Weighted clusters for the spin-3/2 Heisenberg model on the honeycomb lattice

Spins 3/2 sit on the infinite honeycomb lattice. Its 2D cell has two sites (A1, A2), and A2(−1,0) is A2 shifted by (−1,0) cells. Each cell's three bonds are equivalent, with J = 1: A1–A2, A1–A2(−1,0), A1–A2(0,−1).
H = Σ J Sᵢ·Sⱼ counts each bond once, with ħ = 1. Bound the ground-state energy per site, e.

Bounds are rounded outwards (lower ones down, upper ones up), and a tiny safety margin can shift even round values. Unless stated otherwise, gaps and percentages come from the printed numbers.

Let c be the mean of ⟨S·S⟩ over the bonds. Then e = 1.5 c. Adding angular momenta shows 3c ≥ −33/4 on a three-arm star (A1, A2, A2(−1,0), A2(0,−1)). Multiplying by 0.5 gives e ≥ −4.1250.

Any state bounds e from above. These repeat a unit along the given cell vectors, perhaps with commuting or disjoint gates on top, so that interval arithmetic can evaluate them on the infinite lattice.
optimized unit | repeated by | e ≤
two unentangled spins | (1,0) (0,1) | −3.375 + 10⁻⁶
two spins with 3 commuting gates exp(−iθSᶻSᶻ), one a bond, in local axes | (1,0) (0,1) | −3.7700
one 8-site cluster | (2,0) (0,2) | −3.6752
two 6-site clusters joined by six 2-site gates | (3,−3) (1,1) | −3.8411

For Anderson's cluster bound, spread one cell's total coupling, 3 for c, over the matching terms in a cluster, to make an operator W. Averaged over its symmetry copies, ⟨W⟩ = 2e in the ground state, so e ≥ λ/2 for its lowest eigenvalue λ. The weights can be tuned, and other terms added with weights that cancel over equivalent places, since neither changes that average. These are five of 12 clusters tried with tuned weights, each the best trade-off of bound and simplicity in its size range, except IV, picked as a weaker contrast:
I, A1 with its three neighbours: A1, A2, A2(−1,0), A2(0,−1)
II, A1 with two of its three neighbours and two further sites: A1, A2(−1,0), A2(0,−1), A1(1,−1), A1(−1,1)
III, a bond with its four neighbours: A1, A2, A1(1,0), A1(0,1), A2(−1,0), A2(0,−1)
IV, a hexagon: A1, A2, A1(1,0), A2(1,−1), A1(1,−1), A2(0,−1)
V, A1 with its three neighbours and four further sites: A1, A2, A2(−1,0), A2(0,−1), A1(1,−1), A1(−1,1), A1(−1,0), A1(0,−1)

The table has certified lower bounds on e, with the number of free weights in brackets. The gap is from a row's best bound to the best trial state's energy, relative to that energy's magnitude, 3.8411.
cluster | sites | bonds | equal weights | tuned weights | added pair terms | added four-site terms | gap | seconds
I | 4 | 3 | −4.1251 | none free | none free | none free | 7.4% | <0.1
II | 5 | 4 | −4.3944 | −4.3485 (1) | −4.3483 (4) | none free | 13% | <0.1
III | 6 | 5 | −4.1782 | −4.1251 (1) | −4.1251 (4) | −4.1251 (5) | 7.4% | 0.2
IV | 6 | 6 | −4.3483 | none free | none free | none free | 13% | <0.1
V | 8 | 7 | −4.0958 | −4.0298 (3) | −3.9430 (20) | not run | 2.7% | 19
On V, tuned weights close 26% of the gap from −4.0958 and added pair terms 34%. The 4 sites of I beat the 6 of IV by 0.2232.

Number the sites of V from 1 to 8. Each row's terms share its weight evenly.
for | terms | equal weight | mean in a ground state of that W | tuned weight
c | 1–2 | 3/7 | −3.035 | 0.4
c | 1–3, 1–4 | 6/7 | −2.344 | 1.4
c | 3–6, 4–5 | 6/7 | −2.848 | 0.6
c | 3–7, 4–8 | 6/7 | −2.848 | 0.6
Equal weights let c be −3.035 on 1–2 but −2.344 on the equivalent 1–3. Tuning gives these two terms the weights 0.40 and 0.70, and both means become −2.687 in a mixture of the tuned W's lowest states. For total Sᶻ = 1, 2, 3, 4, 5, W's lowest levels are −8.0596, −8.0596, −8.0596, −7.7750, −7.3638, and no other sector goes below the least of them. With these rounded weights, interval Cholesky factorization proves W ≥ −8.0596, so e ≥ −4.0298.

That optimum still tells apart operators that the lattice makes equivalent. Added terms equalize the sets (a), (b) and (c) in turn, each the best of up to four tried, using seven of the 17 further free weights.
set | added terms | mean just before its turn | weight
(a) | S·S on 2–5, 2–6 | −2.442 | −0.342
(a) | S·S on 3–8, 4–7 | −2.022 | 0.342
(b) | S·S on 1–5, 1–6 | 2.022 | 0.047
(b) | S·S on 1–7, 1–8 | 2.163 | 0.039
(b) | S·S on 2–3, 2–4 | 2.165 | −1.058
(b) | S·S on 3–4 | 2.022 | 0.565
(b) | S·S on 5–8, 6–7 | 2.192 | 0.4
(b) | S·S on 7–8 | 2.168 | 0.007
(c) | S·S on 2–7, 2–8 | −2.437 | −0.343
(c) | S·S on 3–5, 4–6 | −2.167 | 0.343
The four earlier weights are now 0.04, 1.218, 0.873, 0.869. With this rounding, W ≥ −7.8899, so e ≥ −3.9450, a gain of 0.0848. With unrounded weights, the three steps bring 20%, 50% and 30% of the gain. The table's −3.9430 comes from a separate certificate, with all 20 free weights tuned to seven decimals.

The best lower bound is the table's entry for V with added pair terms, whose certificate isn't printed. So −3.9430 ≤ e ≤ −3.8411, which is 0.4661 to 0.5680 below the unentangled state's −3.375. Quantum Monte Carlo on 968 sites at temperature 1/20 gives an uncertified −3.8635 ± 0.0005, 78% of the way from the lower bound to the upper.